Two-sided bounds on the three lowest D levels of charges −3, −1, +4 with masses 1, 3, ∞

Particles 1, 2 and 3 have charges −3, −1, +4 and masses 1, 3, ∞, and move in continuous space. With ħ = 1,
H = p₁²/2 + p₂²/6 − 12/r₁ − 4/r₂ + 3/r₁₂,
where r₁ and r₂ are measured from particle 3.
The D sector has L = 2 and even parity. Its continuum starts at E∞ = −72, the 1s energy of the pair (1, 3). Enclose its lowest levels E₁ ≤ E₂ ≤ E₃, relative to the binding energies Bₖ = E∞ − Eₖ.

Bounds and the final ranges are rounded outwards (lower ends down, upper ends up). Gaps, shortfalls and percentages come from the printed numbers, unless stated otherwise.

Dropping the repulsion. Removing the positive term 3/r₁₂ lowers every level and leaves the hydrogenic energies −72/n₁² − 24/n₂², of which those with both particles above 1s lie in the continuum. So E₁ ≥ −74.66667 (1s3d), E₂ ≥ −73.50000 (1s4d), E₃ ≥ −72.96000 (1s5d) and E₄ ≥ −72.66667 (1s6d). Particle 1's orbital is named first. The radial functions begin 1s ∝ exp(−12r₁), 3d ∝ r₂² exp(−4r₂), 4d ∝ r₂²(1 − r₂) exp(−3r₂), 5d ∝ r₂²(1 − 1.6r₂ + 0.549r₂²) exp(−2.4r₂) and 6d ∝ r₂²(1 − 2r₂ + (8/7)r₂² − (4/21)r₂³) exp(−2r₂).

Bazley's projection. Part of the repulsion can be put back: summed over the lowest j of these states, Cauchy–Schwarz gives 1/r₁₂ ≥ Σ |m⟩(D⁻¹)ₘₙ⟨n| with Dₘₙ = ⟨m|r₁₂|n⟩. For 1s3d, 1s4d, 1s5d and 1s6d,
D ≈ [0.884, −0.280, −0.109, −0.0640; −0.280, 1.76, −0.513, −0.201; −0.109, −0.513, 2.88, −0.791; −0.0640, −0.201, −0.791, 4.25],
3D⁻¹ ≈ [3.66, 0.686, 0.300, 0.143; 0.686, 1.96, 0.425, 0.182; 0.300, 0.425, 1.20, 0.247; 0.143, 0.182, 0.247, 0.763],
whose diagonal keeps 92%, 87%, 83% and 76% of their mean repulsions 4.00, 2.25, 1.44 and 0.999. Adding such a matrix, unrounded, to the j energies and diagonalizing gives the bounds below, for some of the j tried. States left out keep their energies, and are named in brackets where they set a bound.
j | up to | E₁ ≥ | E₂ ≥ | E₃ ≥ | E₄ ≥
1 | 1s3d | −73.50000 (1s4d) | −72.96000 (1s5d) | −72.66667 (1s6d) | −72.48980 (1s7d)
2 | 1s4d | −72.96000 (1s5d) | −72.66667 (1s6d) | −72.48980 (1s7d) | −72.37500 (1s8d)
3 | 1s5d | −72.66667 (1s6d) | −72.48980 (1s7d) | −72.37500 (1s8d) | −72.29630 (1s9d)
4 | 1s6d | −72.48980 (1s7d) | −72.37500 (1s8d) | −72.29630 (1s9d) | −72.24000 (1s10d)
5 | 1s7d | −72.37500 (1s8d) | −72.29630 (1s9d) | −72.24000 (1s10d) | −72.19835 (1s11d)
13 | 1s15d | −72.16809 | −72.09435 | −72.09375 (1s16d) | −72.08305 (1s17d)
16 | 1s18d | −72.16809 | −72.09435 | −72.06649 (1s19d) | −72.06031
17 | 1s19d | −72.16809 | −72.09435 | −72.06031 | −72.06000 (1s20d)
19 | 1s21d | −72.16809 | −72.09435 | −72.06031 | −72.04959 (1s22d)
20 | 1s22d | −72.16809 | −72.09435 | −72.06031 | −72.04537 (1s23d)
21 | 1s23d | −72.16809 | −72.09435 | −72.06031 | −72.04185
22 | 1s24d | −72.16809 | −72.09435 | −72.06031 | −72.04185

Temple and Lehmann. Take the bound on E₄, rounded down, as ρ = −72.0419. No level lies between E₃ and ρ, so (H − E₃)(H + 72.0419) ≥ 0. Any ψ with ⟨H⟩ < −72.0419 and variance σ² then gives E₃ ≥ ⟨H⟩ − σ²/(−72.0419 − ⟨H⟩). Temple's bound uses the third Rayleigh–Ritz function, and Lehmann's the function that maximizes the right-hand side, among
ψ = [w₂²P(Ω) + w₁w₂P(Ω − 2) + w₁²P(Ω − 4)] exp(−12r₁ − 0.55r₂) + [w₂²P(Ω − 1) + w₁w₂P(Ω − 2)] exp(−9.2r₁ − 9.2r₂),
where wⱼ = xⱼ + iyⱼ, and each P(n) is any polynomial of degree n in r₁, r₂, r₁₂ (absent for n < 0). For φ = w₂² exp(−12r₁ − 0.55r₂), with θᵢ the angle at particle i,
Hφ/φ ≈ −72.050 − 3.45/r₂ + 3/r₁₂,
[H, r₁₂]φ/φ ≈ −2/r₁₂ + 12 cos θ₁ + 0.183 cos θ₂ + (2/3)w₁/(w₂r₁₂),
so a factor 1 + 2.25r₁₂ cancels φ's pole at r₁₂ = 0. The table gives the Ritz upper bound, that function's variance, the two lower bounds, and the gap from Lehmann to Ritz.
Ω | terms | Ritz | σ² | Temple | Lehmann | gap/B₃ | seconds
1 | 5 | −57.397 | 782 | – | – | – | 0.01
2 | 16 | −72.059 | 3.52e-4 | −72.080 | −72.071 | 0.20 | 0.02
3 | 38 | −72.0599 | 3.79e-4 | −72.081 | −72.0637 | 0.063 | 0.07
4 | 76 | −72.06000 | 2.15e-4 | −72.072 | −72.06053 | 0.0088 | 0.2
5 | 135 | −72.06001 | 9.70e-5 | −72.0654 | −72.06036 | 0.0058 | 0.6
6 | 220 | −72.06001 | 3.60e-5 | −72.0620 | −72.06032 | 0.0052 | 2
Up to Ω = 1 the Ritz value exceeds −72.0419, so no lower bound is given. Interval arithmetic certifies −72.06032 ≤ E₃ ≤ −72.06001, and the upper bound gives the scale B₃ ≈ 0.06001.

A certificate of 10 terms:
ψ = (1 + 1.4r₂ + 0.012r₁₂ − 0.59r₂² − 0.0037r₂r₁₂ + 0.048r₂³ + 0.00025r₂²r₁₂) w₂² exp(−12r₁ − 0.55r₂) + (−0.00082) w₁w₂ exp(−12r₁ − 0.55r₂) + (−25r₂² + 25r₂r₁₂) w₂² exp(−9.2r₁ − 9.2r₂)
has ⟨H⟩ ≈ −72.05553 and σ² ≈ 1.18e-4. Subtracting 1.18e-4/0.01363 gives E₃ ≥ −72.0642, which is 0.070 B₃ short of the upper bound. Refitting without each term in turn, with unrounded coefficients, multiplies the shortfall by 1.0, 1.1, 1.1, 1.4, 1.1, 2.3, 1.1, 1.0, 1.0, 1.0. With so few terms the bound is still weaker than Bazley's −72.06031.

What mattered for E₃. With the space at Ω = 4 restricted in one way at a time, the unrounded bounds lie this far from the unrounded Ritz value at Ω = 6, in units of B₃:
restriction | terms | Ritz above | Lehmann below
full space | 76 | 4.8e-5 | 0.0085
without exp(−9.2r₁ − 9.2r₂) | 46 | 1.3e-4 | 0.0089
no r₁₂ in P | 38 | 1.3e-4 | 0.012
even powers of r₁₂ in P | 50 | 7.6e-5 | 0.0099
P linear in r₁₂ | 60 | 4.9e-5 | 0.0085
P quadratic in r₁₂ | 71 | 4.8e-5 | 0.0085
only the factor w₂² | 55 | 5.2e-5 | 0.0085
exact cusps for each factor and exponential | 52 | 0.077 | 0.012

Level 2. The lower bound on E₃, rounded down, now serves as ρ = −72.0604, with
ψ = [w₂²P(Ω) + w₁w₂P(Ω − 2) + w₁²P(Ω − 4)] exp(−12r₁ − 0.69r₂) + [w₂²P(Ω − 1) + w₁w₂P(Ω − 2)] exp(−9.2r₁ − 9.2r₂). Its first term has Hφ/φ ≈ −72.079 − 3.31/r₂ + 3/r₁₂.
Ω | terms | Ritz | σ² | Temple | Lehmann | gap/B₂ | seconds
1 | 5 | −72.092 | 8.99e-4 | −72.121 | −72.114 | 0.23 | 0.01
2 | 16 | −72.0937 | 8.87e-4 | −72.121 | −72.1006 | 0.074 | 0.04
3 | 38 | −72.09376 | 5.09e-4 | −72.110 | −72.0950 | 0.013 | 0.09
4 | 76 | −72.09376 | 2.13e-4 | −72.1002 | −72.09440 | 0.0068 | 0.3
5 | 135 | −72.09377 | 7.31e-5 | −72.0960 | −72.09426 | 0.0052 | 0.8
6 | 220 | −72.09377 | 2.07e-5 | −72.09440 | −72.09406 | 0.0031 | 3
So −72.09406 ≤ E₂ ≤ −72.09377, and the upper bound gives the scale B₂ ≈ 0.09377.

A certificate of 9 terms:
ψ = (r₂ − 0.018r₁₂ − 1.3r₂² + 0.11r₁r₂ − 0.11r₁r₁₂ + 0.0017r₁₂² + 0.21r₂³ − 0.021r₁r₂² + 0.021r₁r₂r₁₂) w₂² exp(−12r₁ − 0.69r₂)
has ⟨H⟩ ≈ −72.07515 and σ² ≈ 2.98e-4. Subtracting 2.98e-4/0.01475 gives E₂ ≥ −72.0954, which is 0.017 B₂ short of the upper bound. Refitted without each term in turn, the shortfall grows by factors of 1.1, 1.1, 2.0, 1.1, 1.1, 1.1, 4.6, 1.1, 1.1. With so few terms the bound is still weaker than Bazley's −72.09435.

Lehmann's bound on E₂ at Ω = 4, with other proved values of ρ, each rounded down, and its shortfall from the upper bound −72.09377:
level that ρ bounds, and how | ρ | E₂ ≥ | shortfall/B₂
E₃, Bazley, j = 13 | −72.09375 | −72.167 | 0.78
E₃, as above | −72.0604 | −72.09440 | 0.0067

Level 1. The lower bound on E₂, rounded down, now serves as ρ = −72.0941, with
ψ = [w₂²P(Ω) + w₁w₂P(Ω − 2) + w₁²P(Ω − 4)] exp(−12r₁ − 1.6r₂) + [w₂²P(Ω − 1) + w₁w₂P(Ω − 2)] exp(−9.2r₁ − 9.2r₂). Its first term has Hφ/φ ≈ −72.427 − 2.4/r₂ + 3/r₁₂.
Ω | terms | Ritz | σ² | Temple | Lehmann | gap/B₁ | seconds
0 | 1 | −72.1066 | 0.0406 | −75.4 | −75.4 | 20 | 0.01
1 | 5 | −72.1566 | 0.0122 | −72.36 | −72.227 | 0.42 | 0.01
2 | 16 | −72.1650 | 0.00772 | −72.28 | −72.1730 | 0.048 | 0.03
3 | 38 | −72.1664 | 0.00220 | −72.197 | −72.1677 | 0.0078 | 0.08
4 | 76 | −72.16668 | 3.92e-4 | −72.1721 | −72.16682 | 8.4e-4 | 0.2
5 | 135 | −72.166708 | 4.76e-5 | −72.16737 | −72.166724 | 9.6e-5 | 0.6
6 | 220 | −72.1667105 | 4.65e-6 | −72.166775 | −72.1667123 | 1.1e-5 | 2
At Ω = 2, by the unrounded values, Lehmann gives up about 0.0012 in ⟨H⟩ to cut σ² from 0.00772 to 6.38e-4. So −72.1667123 ≤ E₁ ≤ −72.1667105, and the upper bound gives the scale B₁ ≈ 0.1667.

A certificate of 8 terms:
ψ = (1 + 0.83r₂ + 0.021r₁₂ − 0.13r₁r₂ + 0.13r₁r₁₂ + 0.13r₂³) w₂² exp(−12r₁ − 1.6r₂) + (−12r₂² + 11r₂r₁₂) w₂² exp(−9.2r₁ − 9.2r₂)
has ⟨H⟩ ≈ −72.16608 and σ² ≈ 3.44e-4. Subtracting 3.44e-4/0.07198 gives E₁ ≥ −72.1709, which is 0.025 B₁ short of the upper bound. Refitted without each term in turn, the shortfall grows by factors of 4.0, 3.2, 2.5, 2.6, 2.6, 8.5, 1.9, 2.1. With so few terms the bound is still weaker than Bazley's −72.16809.

Uncertified moments of three trial functions for E₁, where a cusp is the mean logarithmic slope of ψ at contact:
function | Ritz, Ω = 2 | Lehmann, Ω = 2 | Ritz, Ω = 6
⟨r₁⟩ | 0.1250 | 0.1250 | 0.1250
⟨r₂⟩ | 3.271 | 3.099 | 3.498
⟨r₁₂⟩ | 3.273 | 3.102 | 3.501
⟨1/r₁₂⟩ | 0.3487 | 0.3667 | 0.3335
cusp in r₁ (Kato's value: −12) | −12.00 | −12.00 | −12.00

Bazley's slack. At j = 22, with an eigenvector of about 0.670 1s5d − 0.589 1s4d − 0.381 1s6d + 0.22 1s3d + …, the bound E₁ ≥ −72.16809 falls short of the best upper bound by 0.0083 B₁. By the unrounded bounds, adding the single state 2p2p recovers 1.8% of the shortfall, 2s3d 0.32%, 2p3p 11%, 3p2p 0.17% and 3s3d 0.032%. Adding 3d2s recovers under 0.001%. These gains needn't add, and these states together recover 12%.

What follows. Far out, particle 2 feels −1/r and has reduced mass 3, so B = 1.5/ν² defines an effective quantum number ν. For E₃ Lehmann's bound is not the best one, and the better one is used for Bₖ. The last 3 columns show how far each lower bound falls short of the best upper one, divided by that level's scale.
k | Bₖ | ν | no repulsion | Bazley | Lehmann
1 | 0.1667105 to 0.1667123 | 2.99958 to 2.99961 | 15 | 0.0083 | 1.1e-5
2 | 0.09377 to 0.09406 | 3.993 to 4.000 | 15 | 0.0062 | 0.0031
3 | 0.06001 to 0.06031 | 4.98 to 5.00 | 15 | 0.0050 | 0.0052